Classical Heisenberg spins on the close-packed bilayer, with J₁, J₁′ and J₂

The infinite close-packed bilayer consists of the integer points (x, y, z) with z = 0 or 1 and x − y ≡ z mod 3, with metric R² = x² + xy + y² + 2z². Each site has a classical unit vector S in three dimensions, and H = Σ J Sᵢ·Sⱼ, counting each pair once, with couplings labelled by symmetry class.

class | R² | example | pairs per site
1 | 3 | (0,0,0) to (1,1,0), Δz = 0 | 3
1′ | 3 | (0,0,0) to (1,0,1), Δz = ±1 | 3/2
2 | 6 | (0,0,0) to (0,2,1) | 3/2

Bound the ground-state energy per site, E₀, for (J₁, J₁′, J₂) = (4, 3, 1), (6, 7, −2), (20, 3, −17) and (10, 6, 3).

Decimal bounds are rounded outwards (lower ones down, upper ones up). The field that saturates the spins is rounded up, and gaps come from the printed bounds.

The Luttinger–Tisza method relaxes |S| = 1 on every site to ⟨|S|²⟩ = 1 on average. The energy is then a quadratic form in Fourier modes, so E₀ ≥ min λ(k), where λ is the lowest eigenvalue of Λ = ½ Σ J e^(ik·r), summed over the separations r from one sublattice to another. Here k·r = ux + vy, and the sublattices are those of (0,0,0) and (1,0,1). The nonzero upper entries are
Λ₁₁ = Λ₂₂ = J₁(cos(2u−v) + cos(u+v) + cos(u−2v))
Λ₁₂ = (1/2)J₁′(e^(iu) + e^(−iv) + e^(i(−u+v))) + (1/2)J₂(e^(i(2u−2v)) + e^(2iv) + e^(−2iu))

Symmetric points of the zone, with some exact eigenvalues, are:
k₁ = (0°, 0°): (6J₁ − 3J₁′ − 3J₂)/2, (6J₁ + 3J₁′ + 3J₂)/2
k₂ = (120°, 0°): −3J₁/2 (×2)
k₃ = (120°, 60°): (J₁′ − 2J₁ − 3J₂)/2, (3J₂ − 2J₁ − J₁′)/2

For (4, 3, 1), in terms of each class's mean C = ⟨Sᵢ·Sⱼ⟩, the energy per site is E = 12C₁ + (9/2)C₁′ + (3/2)C₂ ≥ −18. A squared sum of the spins a, b, c, … of a cluster is never negative, and averaging it over the cluster's symmetry images constrains these means. Brackets give the classes of its pairs. Elaborate squares can do better than simple ones, but are listed only where they match the best bound from λ.
On the equilateral triangle a (0,0,0), b (1,1,0), c (−1,2,0) [all pairs in class 1], ⟨|a + b + c|²⟩ = 3 + 6C₁, so L₁ = 1 + 2C₁ ≥ 0.
On the regular tetrahedron a (2,−1,0), b (0,0,0), c (1,1,0), d (1,0,1) [ab, ac, bc in class 1; ad, bd, cd in 1′], ⟨|a + b + c + d|²⟩ = 4 + 6C₁ + 6C₁′, so L₂ = 2 + 3C₁ + 3C₁′ ≥ 0.
On the regular octahedron a (0,0,0), b (1,1,0), c (−1,2,0), d (1,0,1), e (−1,1,1), f (0,2,1) [ab, ac, bc, de, df, ef in 1; ad, ae, bd, bf, ce, cf in 1′; af, be, cd in 2], ⟨|a + b + c + d + e + f|²⟩ = 6 + 12C₁ + 12C₁′ + 6C₂, so L₃ = 1 + 2C₁ + 2C₁′ + C₂ ≥ 0. So E + 25/4 = (15/4)L₁ + (1/2)L₂ + (3/2)L₃ ≥ 0.
In floating point, λ = 6, −6, −4 at the symmetric points. The least found is −6.0417, at k = (114.6°, 0°). A grid of N steps along each reciprocal period misses at most B(2π/N)²/8, where B sums bounds on Λ's second derivatives in those phases. With B = 62/3, the grids N = 8, 64, 8192 (refined only where needed, in interval arithmetic) have the least λ = −5.7782, −6.03715, −6.04167, and so prove E₀ ≥ −7.4, −6.063, −6.0417, in 0.2 s.
Coplanar spins at azimuth k·r + φ on the site at r (one φ for each sublattice), with k = (114.6°, 0°), φ = (0°, 180°), all at polar angle 90° (as whenever none is given), have C = (−0.49533, −0.05581, 0.10228) and E ≤ −6.0416. So −6.0417 ≤ E₀ ≤ −6.0416. Relative to the size of the upper bound, the gaps were 198% (bonds), 3.4% (squares) and 0.0017% (Luttinger–Tisza, all from the grid and rounding). The lower bound used only ⟨|S|²⟩ = 1, so it holds for every mode. The uniform mode has eigenvalue 18, so at magnetization M, E ≥ −6.0417 + 24.0417M², and a field h ≥ 48.09, which adds −hM, saturates the spins.

For (6, 7, −2), E = 18C₁ + (21/2)C₁′ − 3C₂ ≥ −63/2.
On the sites of L₃, ⟨|d + e + f − a − b − c|²⟩ = 6 + 12C₁ − 12C₁′ − 6C₂, so L₄ = 1 + 2C₁ − 2C₁′ − C₂ ≥ 0. So E + 25/2 = (19/4)L₂ + (15/8)L₄ + (9/8)(1 − C₂) ≥ 0.
Here λ = 21/2, −9, −25/2 at the symmetric points. The least found is −25/2, at k₃.
Collinear spins with k = (−60°, 60°), φ = (0°, −120°) have C = (−1/3, −1/3, 1) and E = −25/2. So E₀ = −25/2. The gaps were 152% (bonds) and 0 (squares).

For (20, 3, −17), E = 60C₁ + (9/2)C₁′ − (51/2)C₂ ≥ −90. Better, E + 47 = (43/4)L₂ + (111/8)L₄ + (93/8)(1 − C₂) ≥ 0.
Here λ = 39, −30, −47 at the symmetric points. The least found is −47, at k₃.
Collinear spins with k = (180°, 0°), φ = (0°, 0°) have C = (−1/3, −1/3, 1) and E = −47. So E₀ = −47. The gaps were 91% (bonds) and 0 (squares).

For (10, 6, 3), E = 30C₁ + 9C₁′ + (9/2)C₂ ≥ −87/2. Better, E + 15 = (21/2)L₁ + (9/2)L₃ ≥ 0.
Here λ = 33/2, −15, −23/2 at the symmetric points. The least found is −15, at k₂.
Coplanar spins with k = (120°, 0°), φ = (0°, 0°) have C = (−1/2, 0, 0) and E = −15. So E₀ = −15. The gaps were 190% (bonds) and 0 (squares).